Two electrons in a prolate quantum dot

Two electrons in a trap with frequencies 1.8, 1.8 and 1 have the relative Hamiltonian H = p² + ¼[3.24(x² + y²) + z²] + λ/r on ℝ³, in oscillator units, with λ = 14. E₁ ≤ E₂ ≤ … are its triplet levels that are odd in z, with angular momentum 0 about that axis.

Bounds, including ρ, are rounded outwards (lower ones down, upper ones up). Gaps come from the printed numbers.

At λ = 0, the levels (i + ½) + 1.8(j + 1), with i odd and j = 0, 2, …, begin with 3.3 at (1, 0), 5.3 at (3, 0), 6.9 at (1, 2), 7.3 at (5, 0), 8.9 at (3, 2), 9.3 at (7, 0), 10.5 at (1, 4), 10.9 at (5, 2), 11.3 at (9, 0), 12.5 at (3, 4) and 12.9 at (7, 2). The tangent 14/r ≥ 21/3.17 − 7r²/3.17³ takes 0.87898 off each squared trap frequency, leaving modes 0.34788 and 1.53656. So E₁ ≥ 8.682 from 6.62461 + 1.5 × 0.34788 + 1 × 1.53656 and E₂ ≥ 9.378 from 6.62461 + 3.5 × 0.34788 + 1 × 1.53656.

Trial functions are rᵏ Y(l, m = 0) exp(−0.325r²), with θ the angle from the z axis and |l| ≤ k ≤ D. H sends rᵏ to [l(l + 1) − k(k + 1)]rᵏ⁻² + λrᵏ⁻¹ + (1.3k + 1.95)rᵏ + (0.3875 − 0.56 cos²θ)rᵏ⁺², and between l = 1, 3 and 5, cos²θ has diagonal 3/5, 23/45, 59/117 and couplings √(12/175) and √(400/6237).

Levels rise with λ, and if Eₙ₊₁ ≥ ρ, a state with mean η < ρ and variance σ² proves Eₙ ≥ η − σ²/(ρ − η). So start from E₁₁ ≥ 12.9, and raise λ while the Ritz value of E₁₀ (D = 28) stays under that.
λ | Ritz values just below η | η − σ²/(ρ − η) | from here on
1 | 9.68, 10.91, 11.25, 11.65 | 12.8466 − (1.2×10⁻¹¹)/(12.9 − 12.8466) | E₁₀ ≥ 12.846
4.25 | 10.46, 10.90, 12.13, 12.35 | 12.7959 − (3.3×10⁻⁹)/(12.846 − 12.7959) | E₉ ≥ 12.795
5.25 | 9.46, 10.80, 11.27, 12.47 | 12.69704 − (4.91×10⁻¹¹)/(12.795 − 12.69704) | E₈ ≥ 12.697
5.75 | 9.30, 9.65, 10.97, 11.45 | 12.6352 − (6.2×10⁻¹¹)/(12.697 − 12.6352) | E₇ ≥ 12.635
8.75 | 8.98, 10.38, 10.79, 11.95 | 12.5310 − (4.0×10⁻¹⁰)/(12.635 − 12.5310) | E₆ ≥ 12.53
10.5 | 8.05, 9.63, 10.98, 11.42 | 12.5088 − (2.8×10⁻¹¹)/(12.53 − 12.5088) | E₅ ≥ 12.508
13.5 | 9.09, 10.67, 11.98 | 12.4365 − (4.3×10⁻¹¹)/(12.508 − 12.4365) | E₄ ≥ 12.436

At λ = 14, take ρ = 12.436. On the lowest three Ritz vectors, each negative eigenvalue μ of H − ρ against (H − ρ)² gives one of Lehmann's lower bounds ρ + 1/μ, from E₃ down. E₁'s gap is relative to its Coulomb shift 5.96.
D | functions | E₃ | E₂ | E₁ | σ² for E₁ | gap | time
4 | 6 | [9.61, 13.06] | [6.18, 11.90] | ≤ 9.477 | 0.76 | – | 8 ms
6 | 12 | [10.51, 12.39] | [9.20, 11.10] | [−6.28, 9.29] | 0.18 | 261% | 9 ms
8 | 20 | [11.12, 12.21] | [10.55, 10.89] | [9.249, 9.260] | 0.027 | 0.18% | 10 ms
12 | 42 | [12.105, 12.146] | [10.8344, 10.8381] | [9.256381, 9.256450] | 0.00022 | 0.0012% | 20 ms
16 | 72 | [12.14379, 12.14422] | [10.837563, 10.837588] | [9.25643317, 9.25643343] | 8.2×10⁻⁷ | 4.4×10⁻⁶% | 40 ms
24 | 156 | [12.144203635, 12.144203644] | [10.837585492, 10.837585493] | [9.256433384, 9.256433385] | 3.8×10⁻¹² | 1.7×10⁻⁸% | 0.10 s
For E₁ alone, ρ = 9.378 would have served too. E₁'s trial state has weights 0.6515, 0.2951, 0.0482, 0.0048, 0.0004 in l = 1, 3, 5, 7, 9, and under 0.0001 in each other l.